A sum of squares for the Majorana–Hubbard model on an open chain of six sites

The γᵢ are Hermitian, with γᵢγⱼ + γⱼγᵢ = 2δᵢⱼ, and act on 8 states, of both fermion parities. A string is a Hermitian product such as iγ₁γ₂, and squares to 1. Enclose the lowest eigenvalue E₀ of
  (a) H = iγ₁γ₂ + iγ₂γ₃ + iγ₃γ₄ + iγ₄γ₅ + iγ₅γ₆ + 2γ₂γ₃γ₄γ₅ + 2γ₃γ₄γ₅γ₆
  (b) H = 2iγ₁γ₂ − 2iγ₂γ₃ − 2iγ₃γ₄ − 2iγ₄γ₅ + 2iγ₅γ₆ − γ₁γ₂γ₃γ₄ + 2γ₂γ₃γ₄γ₅ − γ₃γ₄γ₅γ₆

Bounds are rounded outwards (lower ones down, upper ones up). Unless stated otherwise, percentages come from the rounded numbers as printed.

(a) Giving each term its own lowest eigenvalue, E₀ ≥ −9. The aim is to write the energy as a constant plus squares A†A, whose means cannot be negative. Take
  A₁ = 4 + iγ₁γ₂ + iγ₂γ₃ + 2γ₂γ₃γ₄γ₅ + 2γ₃γ₄γ₅γ₆
    A₁² = 26 + 8iγ₁γ₂ + 8iγ₂γ₃ + 16γ₂γ₃γ₄γ₅ + 16γ₃γ₄γ₅γ₆ + 4iγ₁γ₂γ₃γ₄γ₅γ₆ − 4iγ₄γ₅
  A₂ = 3γ₄ − 2γ₆ + 5iγ₅ − 2γ₃γ₄γ₅
    A₂†A₂ = 42 + 30iγ₄γ₅ + 20iγ₅γ₆ − 8γ₃γ₄γ₅γ₆ + 20iγ₃γ₄
Let W = 5A₁² + 2A₂†A₂, and compare it with the energy term by term:
operator | coefficient in W | in 40H
iγ₁γ₂ | 5·8 = 40 | 40
iγ₂γ₃ | 5·8 = 40 | 40
iγ₃γ₄ | 2·20 = 40 | 40
iγ₄γ₅ | 5·(−4) + 2·30 = 40 | 40
iγ₅γ₆ | 2·20 = 40 | 40
γ₂γ₃γ₄γ₅ | 5·16 = 80 | 80
γ₃γ₄γ₅γ₆ | 5·16 + 2·(−8) = 64 | 80
iγ₁γ₂γ₃γ₄γ₅γ₆ | 5·4 = 20 | 0
1 | 5·26 + 2·42 = 214 | 0
So 40H = W − 214 + 16γ₃γ₄γ₅γ₆ − 20iγ₁γ₂γ₃γ₄γ₅γ₆. As ⟨W⟩ ≥ 0 and no string's mean exceeds 1 in size, E₀ ≥ (−214 − 16 − 20)/40 = −25/4 = −6.25.

For an upper bound, start from the state with iγ₁γ₂ = iγ₃γ₄ = iγ₅γ₆ = −1. With c = cos θ and s = sin θ, U = exp(iθG/2) has U†PU = cP + i·sPG if P anticommutes with G. Apply U in turn for
  G = γ₁γ₃γ₄γ₅, c₁ = 15/17, s₁ = −8/17
  G = iγ₃γ₅, c₂ = 4/5, s₂ = −3/5
  G = iγ₁γ₃, c₃ = 40/41, s₃ = −9/41
Only products of the fixed strings have nonzero means in the starting state, so ⟨iγ₁γ₂⟩ = ⟨γ₃γ₄γ₅γ₆⟩ = −c₁c₃ − s₁s₂s₃ = −2784/3485, ⟨iγ₂γ₃⟩ = −s₁s₂c₃ + c₁s₃ = −327/697, ⟨iγ₃γ₄⟩ = −c₂c₃ = −32/41, ⟨iγ₄γ₅⟩ = s₂ = −3/5, ⟨iγ₅γ₆⟩ = −c₁c₂ = −12/17, ⟨γ₂γ₃γ₄γ₅⟩ = s₁c₃ − c₁s₂s₃ = −401/697. This gives ⟨H⟩ = −2784/3485 − 327/697 − 32/41 − 3/5 − 12/17 + 2·(−401/697) + 2·(−2784/3485) ≤ −6.1027.

Hence −6.25 ≤ E₀ ≤ −6.1027, a gap of 2.4% of the trial energy's depth below the spectrum's mean (at 0). Numerically (uncertified) E₀ ≈ −6.1078, so the lower bound has 97% of the slack. Of the unrounded lower bound's slack in the ground state, in shares rounded to add up, the squares in turn hold 26%, 18%, and the leftover terms 56%.

(b) Term by term, E₀ ≥ −14. Take
  A₁ = 6 + 2iγ₁γ₂ − 2iγ₂γ₃ − 2iγ₃γ₄ − 2iγ₄γ₅ − γ₃γ₄γ₅γ₆
    A₁² = 53 + 24iγ₁γ₂ − 24iγ₂γ₃ − 24iγ₃γ₄ − 24iγ₄γ₅ − 12γ₃γ₄γ₅γ₆ + 8γ₁γ₂γ₃γ₄ + 8γ₁γ₂γ₄γ₅ − 4iγ₁γ₂γ₃γ₄γ₅γ₆ − 8γ₂γ₃γ₄γ₅ − 4iγ₅γ₆ − 4iγ₃γ₆
  A₂ = γ₂γ₃γ₄γ₅ − 3γ₁γ₃ + 8γ₂γ₄ + γ₁γ₅ + 5γ₃γ₅ + 4iγ₂γ₄γ₅γ₆
    A₂†A₂ = 116 − 22γ₁γ₂γ₄γ₅ − 46γ₁γ₂γ₃γ₄ + 8iγ₃γ₆ − 24iγ₁γ₂γ₃γ₄γ₅γ₆ + 80γ₂γ₃γ₄γ₅ + 64iγ₅γ₆
Let W = 5A₁² + 2A₂†A₂:
operator | in W | in 60H
iγ₁γ₂ | 5·24 = 120 | 120
iγ₂γ₃ | 5·(−24) = −120 | −120
iγ₃γ₄ | 5·(−24) = −120 | −120
iγ₄γ₅ | 5·(−24) = −120 | −120
iγ₅γ₆ | 5·(−4) + 2·64 = 108 | 120
γ₁γ₂γ₃γ₄ | 5·8 + 2·(−46) = −52 | −60
γ₂γ₃γ₄γ₅ | 5·(−8) + 2·80 = 120 | 120
γ₃γ₄γ₅γ₆ | 5·(−12) = −60 | −60
γ₁γ₂γ₄γ₅ | 5·8 + 2·(−22) = −4 | 0
iγ₁γ₂γ₃γ₄γ₅γ₆ | 5·(−4) + 2·(−24) = −68 | 0
iγ₃γ₆ | 5·(−4) + 2·8 = −4 | 0
1 | 5·53 + 2·116 = 497 | 0
So 60H = W − 497 + 12iγ₅γ₆ − 8γ₁γ₂γ₃γ₄ + 4γ₁γ₂γ₄γ₅ + 68iγ₁γ₂γ₃γ₄γ₅γ₆ + 4iγ₃γ₆. Thus E₀ ≥ (−497 − 12 − 8 − 4 − 68 − 4)/60 = −593/60 ≥ −9.8834.

For an upper bound, start from the state with iγ₁γ₂ = iγ₅γ₆ = −1, iγ₃γ₄ = 1. Apply U in turn for
  G = iγ₄γ₆, c₁ = 12/13, s₁ = −5/13
  G = iγ₁γ₃, c₂ = 15/17, s₂ = 8/17
  G = γ₂γ₃γ₄γ₆, c₃ = 24/25, s₃ = 7/25
Then ⟨iγ₁γ₂⟩ = −c₂c₃ = −72/85, ⟨iγ₂γ₃⟩ = s₂ = 8/17, ⟨iγ₃γ₄⟩ = c₁c₂ = 180/221, ⟨iγ₄γ₅⟩ = −s₁c₃ + c₁s₂s₃ = 2712/5525, ⟨iγ₅γ₆⟩ = −c₁c₃ − s₁s₂s₃ = −4616/5525, ⟨γ₁γ₂γ₃γ₄⟩ = c₁c₃ + s₁s₂s₃ = 4616/5525, ⟨γ₂γ₃γ₄γ₅⟩ = s₁s₂c₃ − c₁s₃ = −2388/5525, ⟨γ₃γ₄γ₅γ₆⟩ = c₂c₃ = 72/85. This gives ⟨H⟩ = 2·(−72/85) − 2·(8/17) − 2·(180/221) − 2·(2712/5525) + 2·(−4616/5525) − 4616/5525 + 2·(−2388/5525) − 72/85 ≤ −9.4638.

Hence −9.8834 ≤ E₀ ≤ −9.4638, a gap of 4.4% of the trial energy's depth below the spectrum's mean (at 0). Numerically E₀ ≈ −9.4833, so the lower bound has 95% of the slack. The squares hold 31%, 19%, and the leftover terms 50%.